Overlapping pair projectors on a graph of six sites and nine bonds

Each site has d states, and Pᵢⱼ projects two sites on the pair state (i,j) = Σₖ|kk⟩/√d. Enclose the lowest eigenvalue E₀ of
  (a) H = −2P₁₂ − P₂₃ − 2P₂₄ − 2P₂₅ − 2P₃₄ − 2P₃₅ − P₄₅ − 2P₄₆ − 2P₅₆, with d = 3
  (b) H = −3P₁₂ − P₂₃ − 4P₂₄ − 4P₂₅ − 4P₃₄ − 4P₃₅ − 3P₄₅ − 3P₄₆ − 3P₅₆, with d = 3
  (c) H = −2P₁₂ − 3P₂₃ − 2P₂₄ − 2P₂₅ − P₃₄ − P₃₅ − 3P₄₅ − 2P₄₆ − 2P₅₆, with d = 3

Bounds, including intermediate ones, are rounded outwards (lower ones down, upper ones up). Percentages come from the rounded numbers as printed.

(a) Giving each term its own lowest eigenvalue, E₀ ≥ −16. Two projectors that share a site obey PP′P = P/d², so their ranges overlap by 1/d. Divide each bond's coupling into weights w for its two ends. Around one site, Σ wP is then at most the top eigenvalue of the Gram matrix with diagonal w and other entries √(ww′)/d. That matrix is diagonal plus rank one, so a number λ, no less than any w, is at least that eigenvalue if Σ w/(dλ − (d − 1)w) ≤ 1. Split −H into the left sides of
  2P₁₂ + P₂₃ + P₂₄ + P₂₅ ≤ 2.67, as 2/4.01 + 1/6.01 + 1/6.01 + 1/6.01 ≤ 0.9980
  P₂₄ + 2P₃₄ + (1/2)P₄₅ + 2P₄₆ ≤ 3.01, as 1/7.03 + 2/5.03 + 0.5/8.03 + 2/5.03 ≤ 0.9998
  P₂₅ + 2P₃₅ + (1/2)P₄₅ + 2P₅₆ ≤ 3.01, as 1/7.03 + 2/5.03 + 0.5/8.03 + 2/5.03 ≤ 0.9998
So E₀ ≥ −8.69.

For an upper bound, take 2a + 2b + c with a = (1,2)(3,4)(5,6), b = (1,2)(3,5)(4,6), c = (1,3)(2,4)(5,6). Two such products, drawn together, form loops, and overlap by d^(loops − pairs). Pᵢⱼ multiplies that by 1 if i and j are an odd number of steps apart on a loop, by 1/d if an even number, and by 1/d² if on different loops. So
  ⟨a|H|a⟩ = −(6 + 10/9) = −64/9
  ⟨a|b⟩ = 1/3, ⟨a|H|b⟩ = −(1/3)(10 + 1/3 + 5/9) = −98/27
  ⟨a|c⟩ = 1/3, ⟨a|H|c⟩ = −(1/3)(8 + 1/3 + 7/9) = −82/27
  ⟨b|H|b⟩ = −(6 + 10/9) = −64/9
  ⟨b|c⟩ = 1/9, ⟨b|H|c⟩ = −(1/9)(14 + 2/3) = −44/27
  ⟨c|H|c⟩ = −(4 + 12/9) = −16/3
and ⟨H⟩ = [4·(−64/9) + 8·(−98/27) + 4·(−82/27) + 4·(−64/9) + 4·(−44/27) − 16/3]/[4 + 8·(1/3) + 4·(1/3) + 4 + 4·(1/9) + 1] = −2968/363 ≤ −8.1763.

Hence −8.69 ≤ E₀ ≤ −8.1763, a gap of 8.0% of the trial energy's depth below the spectrum's mean (at −16/9). Numerically (uncertified) E₀ ≈ −8.5480, so the upper bound has 72% of the slack.

(b) Term by term, E₀ ≥ −29. Split −H into the left sides of
  3P₁₂ + P₂₃ + 2P₂₄ + 2P₂₅ ≤ 4.24, as 3/6.72 + 1/10.72 + 2/8.72 + 2/8.72 ≤ 0.9985
  (1/2)P₃₄ + (1/2)P₃₅ ≤ 2/3, as 0.5/1 + 0.5/1 = 1
  2P₂₄ + (7/2)P₃₄ + (3/2)P₄₅ + 3P₄₆ ≤ 5.24, as 2/11.72 + 3.5/8.72 + 1.5/12.72 + 3/9.72 ≤ 0.9986
  2P₂₅ + (7/2)P₃₅ + (3/2)P₄₅ + 3P₅₆ ≤ 5.24, as 2/11.72 + 3.5/8.72 + 1.5/12.72 + 3/9.72 ≤ 0.9986
So E₀ ≥ −1154/75 ≥ −15.3867.

For an upper bound, take 2a + 2b + c with a = (1,2)(3,4)(5,6), b = (1,2)(3,5)(4,6), c = (1,6)(2,4)(3,5). So
  ⟨a|H|a⟩ = −(10 + 19/9) = −109/9
  ⟨a|b⟩ = 1/3, ⟨a|H|b⟩ = −(1/3)(17 + 3/3 + 9/9) = −19/3
  ⟨a|c⟩ = 1/9, ⟨a|H|c⟩ = −(1/9)(25 + 4/3) = −79/27
  ⟨b|H|b⟩ = −(10 + 19/9) = −109/9
  ⟨b|c⟩ = 1/3, ⟨b|H|c⟩ = −(1/3)(14 + 15/9) = −47/9
  ⟨c|H|c⟩ = −(8 + 21/9) = −31/3
and ⟨H⟩ = [4·(−109/9) + 8·(−19/3) + 4·(−79/27) + 4·(−109/9) + 4·(−47/9) − 31/3]/[4 + 8·(1/3) + 4·(1/9) + 4 + 4·(1/3) + 1] = −5143/363 ≤ −14.1680.

Hence −15.3867 ≤ E₀ ≤ −14.1680, a gap of 11% of the trial energy's depth below the spectrum's mean (at −29/9). Numerically E₀ ≈ −15.0928, so the upper bound has 76% of the slack.

(c) Term by term, E₀ ≥ −18. Split −H into the left sides of
  2P₁₂ + 3P₂₃ + (3/2)P₂₄ + (3/2)P₂₅ ≤ 4.2, as 2/8.6 + 3/6.6 + 1.5/9.6 + 1.5/9.6 ≤ 0.9997
  (1/2)P₂₄ + P₃₄ + (3/2)P₄₅ + (3/2)P₄₆ ≤ 2.39, as 0.5/6.17 + 1/5.17 + 1.5/4.17 + 1.5/4.17 ≤ 0.9939
  (1/2)P₂₅ + P₃₅ + (3/2)P₄₅ + (3/2)P₅₆ ≤ 2.39, as 0.5/6.17 + 1/5.17 + 1.5/4.17 + 1.5/4.17 ≤ 0.9939
  (1/2)P₄₆ + (1/2)P₅₆ ≤ 2/3, as 0.5/1 + 0.5/1 = 1
So E₀ ≥ −1447/150 ≥ −9.6467.

For an upper bound, take 2a + b + c with a = (1,6)(2,3)(4,5), b = (1,2)(3,4)(5,6), c = (1,2)(3,5)(4,6). So
  ⟨a|H|a⟩ = −(6 + 12/9) = −22/3
  ⟨a|b⟩ = 1/9, ⟨a|H|b⟩ = −(1/9)(13 + 5/3) = −44/27
  ⟨a|c⟩ = 1/9, ⟨a|H|c⟩ = −(1/9)(13 + 5/3) = −44/27
  ⟨b|H|b⟩ = −(5 + 13/9) = −58/9
  ⟨b|c⟩ = 1/3, ⟨b|H|c⟩ = −(1/3)(8 + 3/3 + 7/9) = −88/27
  ⟨c|H|c⟩ = −(5 + 13/9) = −58/9
and ⟨H⟩ = [4·(−22/3) + 4·(−44/27) + 4·(−44/27) − 58/9 + 2·(−88/27) − 58/9]/[4 + 4·(1/9) + 4·(1/9) + 1 + 2·(1/3) + 1] = −139/17 ≤ −8.1764.

Hence −9.6467 ≤ E₀ ≤ −8.1764, a gap of 24% of the trial energy's depth below the spectrum's mean (at −2). Numerically E₀ ≈ −9.0788, so the upper bound has 61% of the slack.